Bounds from concavity in the Kondo–Hubbard model on the sawtooth chain at n = 4/3

Spin-½ electrons move on an infinite one-dimensional lattice with sites A and B in each cell. Each site i also has a localized spin ½, labelled i′. Each cell's bonds, with the far end's cell offset in brackets, are of two types:
  α (base): A–A(1), with t = 1
  β (teeth): A–B, B–A(1), with t = 2
Coordination numbers are 4 for A, and 2 for B.

  H = −Σ_bonds t T_ij + Σ_sites [U d_i + J_K S_i·S_i′],

with T_ij = Σ_σ (c†_iσ c_jσ + h.c.), n_i = n_i↑ + n_i↓, d_i = n_i↑ n_i↓ and S_i the spin at i. Here U = 6 and J_K = 1.5. There are n = 4/3 electrons per site, or 8/3 per cell, and e is the ground-state energy per site. What do energy bounds at other values of U prove about w = ⟨∂H/∂U⟩ per site, in any ground state at U = 6?

Bounds on e and w are rounded outwards (lower ones down, upper ones up). Gaps come from the printed numbers.

Here w = 0.5⟨d_i on A⟩ + 0.5⟨d_i on B⟩, averaged over equivalent terms. The ground state at U = 6 is a trial state at any other U, so e(U) ≤ e(6) + (U − 6)w. A lower bound at a larger U therefore limits w from below, and one at a smaller U from above.

Lower bounds come from Anderson's argument. In a symmetry-averaged state equivalent terms have equal means, so one cell of H − μ Σ n_i has the same mean as any cluster operator h with the same total coefficient for each type of term. That mean is at least the lowest level of h over all particle numbers. The coefficients are optimized on the sites A0 B0 A1, and then on A0 B0 A1 B1 A2, there with T_ij and S_i·S_j allowed on further pairs, in 2 s a point. Sites are named by position, so B1 is site B of cell 1. Upper bounds are from matrix-product states of bond dimension up to 56. The gap between the two is given relative to the energy that the upper bound gains over uncorrelated sites, filled at random so as to minimize just the on-site terms.

At U = 6, with sites numbered from 1 as listed, the coefficients on three sites, at μ = 5.86, round to
  h = −T_13 − 4(T_12 + T_23)/2 + 1.5(S_1·S_1′ + S_3·S_3′)/2 + 1.5 S_2·S_2′ + 6(d_1 + d_3)/2 + 6 d_2 − 5.86(n_1 + n_3)/2 − 5.86 n_2.
With 0, 1, 2, … electrons the lowest levels are about 0.00, −8.68, −14.08, −16.114, −16.116, −14.66, −11.44. The proved minimum gives e ≥ [−16.1161 + 5.86 × 8/3]/2 ≥ −0.245.

At U = 12, the coefficients on three sites, at μ = 11.61, round to
  h = −T_13 − 4(T_12 + T_23)/2 + 1.5(S_1·S_1′ + S_3·S_3′)/2 + 1.5 S_2·S_2′ + 12(d_1 + d_3)/2 + 12 d_2 − 11.61(n_1 + n_3)/2 − 11.61 n_2.
The levels are about 0.00, −13.87, −21.79, −26.76, −27.412, −25.87, −22.44. The proved minimum gives e ≥ [−27.4117 + 11.61 × 8/3]/2 ≥ 1.774.

The table's other lower bounds, including all those on 5 sites, come from separate certificates that are not shown. Unless stated otherwise, what follows uses the better lower bound in each row.
U | lower bound, 3 sites | lower bound, 5 sites | upper bound | uncorrelated sites | gap
0 | −2.358 | −2.232 | – | – | –
1.5 | −1.806 | −1.652 | – | – | –
3 | −1.275 | −1.095 | −1.029 | 0.250 | 5.2%
4.5 | −0.756 | −0.555 | – | – | –
6 | −0.245 | −0.025 | 0.051 | 1.250 | 6.3%
9 | 0.767 | 1.013 | – | – | –
12 | 1.774 | 2.037 | 2.118 | 3.250 | 7.2%
18 | 3.781 | 4.063 | – | – | –
24 | 5.786 | 6.077 | – | – | –

The chords from U = 6 are:
  to 0: w ≤ (0.051 + 2.232)/6 ≤ 0.381
  to 1.5: w ≤ (0.051 + 1.652)/4.5 ≤ 0.379
  to 3: w ≤ (0.051 + 1.095)/3 ≤ 0.382
  to 4.5: w ≤ (0.051 + 0.555)/1.5 ≤ 0.404
  to 9: w ≥ (1.013 − 0.051)/3 ≥ 0.320
  to 12: w ≥ (2.037 − 0.051)/6 ≥ 0.331
  to 18: w ≥ (4.063 − 0.051)/12 ≥ 0.334
  to 24: w ≥ (6.077 − 0.051)/18 ≥ 0.334
So 0.334 ≤ w ≤ 0.379, from U = 24 and 1.5. The trial state has 0.352 (uncertified). With three sites the range is 0.318 to 0.402. The short chord to 9 is not the best, and over so small a step the gap 0.076 amounts to 0.025 in w.

At U = 3 the best chords go to 12 and 0: w ≥ (2.037 + 1.029)/9 ≥ 0.340 and w ≤ (−1.029 + 2.232)/3 ≤ 0.401, against 0.370 in the trial state.
At U = 12 the best chords go to 24 and 4.5: w ≥ (6.077 − 2.118)/12 ≥ 0.329 and w ≤ (2.118 + 0.555)/7.5 ≤ 0.357, against 0.340 in the trial state.
These two ranges overlap, so they do not prove that w changes at all. Concavity also fills in the table: e(7.5) is at least the average of −0.025 and 1.013, so at least 0.494, and at most 0.051 + 1.5 × (0.379) ≤ 0.620.